Weighted clusters for the transverse-field Ising ferromagnet on a bond-depleted simple cubic lattice, J = (−1, −0.5, −1), h = 3

Spins 1/2 with Pauli matrices X, Y, Z sit on an infinite simple cubic lattice with 1/6 of its bonds removed. Its 3D cell has four sites (A, B1, B2, C), and C(1,0,0) is C shifted by (1,0,0) cells. Each cell's ten bonds form three symmetry classes:
class 1, J₁ = −1: B1–C, B1–C(1,0,0), B2–C, B2–C(1,0,0) (making one-dimensional strands)
class 2, J₂ = −0.5: A–B1(0,−1,0), A–B1(1,−1,0), A–B2(0,0,1), A–B2(−1,0,1) (making one-dimensional strands)
class 3, J₃ = −1: A–B1, A–B2(0,−1,1) (making three-site paths)
H = Σ J ZᵢZⱼ − h Σ Xᵢ counts each bond once, with h = 3. Bound the ground-state energy per site, e.

Bounds are rounded outwards (lower ones down, upper ones up), and a tiny safety margin can shift even round values. Unless stated otherwise, gaps and percentages come from the printed numbers.

Let z₁, z₂, z₃ be the means of ⟨ZZ⟩ over each class and x(A), x(B), x(C) those of ⟨X⟩ over each letter's sites. Then e = −z₁ − 0.5 z₂ − 0.5 z₃ − 0.75 x(A) − 1.5 x(B) − 0.75 x(C). A site's X term anticommutes with its half of its bonds, of norm 2 at an A site, 2 at a B site and 2 at a C site. Their squares add, so e ≥ −(1/4)√(3² + 2²) − (1/2)√(3² + 2²) − (1/4)√(3² + 2²) ≥ −3.6056.

Any state bounds e from above. These repeat a unit along the given cell vectors, perhaps with commuting or disjoint gates on top, so that interval arithmetic can evaluate them on the infinite lattice.
optimized unit | repeated by | e ≤
four unentangled spins | (1,0,0) (0,1,0) (0,0,1) | −3.125 + 10⁻⁶
four spins with 10 commuting gates exp(−iθSᶻSᶻ), one a bond, in local axes | (1,0,0) (0,1,0) (0,0,1) | −3.1713
one 16-site cluster | (2,−2,0) (1,1,0) (1,0,−1) | −3.1562
one 16-site cluster joined by three 4-site gates | (2,−2,0) (1,1,0) (0,1,−1) | −3.1691

For Anderson's cluster bound, spread one cell's total couplings, −4 for z₁, −2 for z₂, −2 for z₃, −3 for x(A), −6 for x(B) and −3 for x(C), over the matching terms in a cluster, to make an operator W. Averaged over its symmetry copies, ⟨W⟩ = 4e in the ground state, so e ≥ λ/4 for its lowest eigenvalue λ. The weights can be tuned, and other terms added with weights that cancel over equivalent places, since neither changes that average. These are five of 38 clusters tried with tuned weights, each the best trade-off of bound and simplicity in its size range, except IV, picked as a weaker contrast:
I, B1 with its five neighbours: B1, A, A(0,1,0), A(−1,1,0), C, C(1,0,0)
II, B1 with its five neighbours and two further sites: B1, A, C, C(1,0,0), B2, B2(0,−1,1), A(0,1,0), A(−1,1,0)
III, B1 with its five neighbours and five further sites: B1, A, A(0,1,0), A(−1,1,0), B2(−1,1,1), C, C(1,0,0), B2, B2(0,−1,1), B1(1,0,0), B1(−1,0,0)
IV, C with its four neighbours and six further sites: C, B1, B2, B1(−1,0,0), B2(−1,0,0), A(0,0,−1), A(−1,1,0), C(1,0,0), C(−1,0,0), B1(0,0,−1), B2(−1,0,1)
V, B1 with its five neighbours and six further sites: B1, A, C, C(1,0,0), B2, B2(0,−1,1), A(0,1,0), A(−1,1,0), B1(1,0,0), B1(−1,0,0), B2(0,0,1), B2(−1,0,1)

The table has certified lower bounds on e, with the number of free weights in brackets. The gap is from a row's best bound to the best trial state's energy, relative to that energy's magnitude, 3.1713.
cluster | sites | bonds by class | equal weights | tuned weights | added pair terms | added three-site terms | gap | seconds
I | 6 | 2+2+1 | −3.3024 | −3.2932 (1) | none free | none free | 3.8% | 0.1
II | 8 | 4+2+2 | −3.3624 | −3.2591 (5) | −3.2587 (9) | −3.2587 (18) | 2.8% | 0.3
III | 11 | 6+6+2 | −3.3386 | −3.2396 (10) | −3.2379 (20) | not run | 2.1% | 2
IV | 11 | 8+4+2 | −3.3105 | −3.2867 (3) | −3.2866 (5) | −3.2866 (12) | 3.6% | 1
V | 12 | 6+6+4 | −3.3042 | −3.2316 (11) | −3.2272 (32) | not run | 1.8% | 7
On V, tuned weights close 55% of the gap from −3.3042 and added pair terms 3.3%. The 8 sites of II beat the 11 of IV by 0.0279.

Number the sites of V from 1 to 12. Each row's terms share its weight evenly.
for | terms | equal weight | mean in a ground state of that W | tuned weight
z₁ | 1–3, 1–4 | −4/3 | 0.452 | −2.7
z₁ | 3–5, 4–5 | −4/3 | 0.416 | −0.7
z₁ | 3–10, 4–9 | −4/3 | 0.379 | −0.6
z₂ | 1–7, 1–8 | −2/3 | 0.347 | −1.4
z₂ | 2–11, 2–12 | −2/3 | 0.280 | −0.5
z₂ | 7–9, 8–10 | −2/3 | 0.290 | −0.1
z₃ | 1–2 | −0.5 | 0.413 | −1.4
z₃ | 2–6 | −0.5 | 0.301 | −0.4
z₃ | 7–11, 8–12 | −1 | 0.330 | −0.2
x(A) | 2 | −1 | 0.838 | −1.9
x(A) | 7, 8 | −2 | 0.880 | −1.1
x(B) | 1 | −6/7 | 0.709 | −4.9
x(B) | 5 | −6/7 | 0.830 | −0.4
x(B) | 6 | −6/7 | 0.949 | −0.1
x(B) | 9, 10 | −12/7 | 0.886 | −0.3
x(B) | 11, 12 | −12/7 | 0.912 | −0.3
x(C) | 3, 4 | −3 | 0.814 | −3
Equal weights let x(B) be 0.709 on site 1 but 0.949 on the equivalent site 6. Tuning gives these two terms the weights −4.9 and −0.10, and both means become 0.854 in a mixture of the tuned W's lowest states. With these rounded weights, interval Cholesky factorization proves W ≥ −12.9313, so e ≥ −3.2329. The table's −3.2316 comes from a separate certificate, with the weights tuned to seven decimals.

That optimum still tells apart operators that the lattice makes equivalent. Added terms equalize the sets (a), (b) and (c) in turn, each the best of up to four tried, using four of the 21 further free weights.
set | added terms | mean just before its turn | weight
(a) | Z₁Z₁₁, Z₁Z₁₂ | 0.231 | −0.06
(a) | Z₉Z₁₁, Z₁₀Z₁₂ | 0.305 | 0.06
(b) | Z₁Z₉, Z₁Z₁₀ | 0.238 | −0.06
(b) | Z₁₁Z₁₂ | 0.337 | 0.06
(c) | Y₁Y₂ | −0.153 | −0.4
(c) | Y₂Y₆ | −0.138 | 0.26
(c) | Y₇Y₁₁, Y₈Y₁₂ | −0.141 | 0.14
The 17 earlier weights are now −2.75, −0.66, −0.59, −1.32, −0.64, −0.04, −1.98, −0.1, 0.08, −2.24, −0.76, −5.26, −0.39, −0.03, −0.24, −0.08, −3. With this rounding, W ≥ −12.9155, so e ≥ −3.2289, a gain of 0.004. With unrounded weights, the three steps bring 35.4%, 33.1% and 31.5% of the gain. The table's −3.2272 comes from a separate certificate, with all 32 free weights tuned to seven decimals.

The best lower bound is the table's entry for V with added pair terms, whose certificate isn't printed. So −3.2272 ≤ e ≤ −3.1713, which is 0.0463 to 0.1022 below the unentangled state's −3.125. Quantum Monte Carlo on 1024 sites at temperature 1/10 gives an uncertified −3.1774 ± 0.0008, 89% of the way from the lower bound to the upper.
uncertified mean | optimum of cluster V | best trial state | difference × coefficient in e
z₁ | 0.3367 | 0.3710 | −0.0343
z₂ | 0.2933 | 0.3400 | −0.0234
z₃ | 0.3241 | 0.3766 | −0.0263
x(A) | 0.8680 | 0.8132 | 0.0411
x(B) | 0.8574 | 0.8140 | 0.0651
x(C) | 0.8596 | 0.8147 | 0.0337
The last column adds up to 0.0559, which is cluster V's gap.

Retuning cluster III, without added terms, at other values of h gives these bounds, beside some of its uncertified means:
h | e ≥ | x(A) | x(B) | x(C)
0 | −2.0001 | 0.00 | 0.00 | 0.00
1 | −2.1260 | 0.25 | 0.25 | 0.25
2 | −2.5188 | 0.55 | 0.54 | 0.55
4 | −4.1548 | 0.96 | 0.94 | 0.95
5 | −5.1170 | 0.98 | 0.97 | 0.97
7 | −7.0800 | 0.99 | 0.98 | 0.99
Used as a trial state at another h, the original ground state has energy e + (−0.25 x(A) − 0.5 x(B) − 0.25 x(C))(h − 3), which can't be below that row's bound. Since e ≤ −3.1713, h = 5 gives 0.25 x(A) + 0.5 x(B) + 0.25 x(C) ≤ (−5.1170 + 3.1713)/(−2) ≤ 0.973 and h = 2 gives 0.25 x(A) + 0.5 x(B) + 0.25 x(C) ≥ (−2.5188 + 3.1713)/1 ≥ 0.652.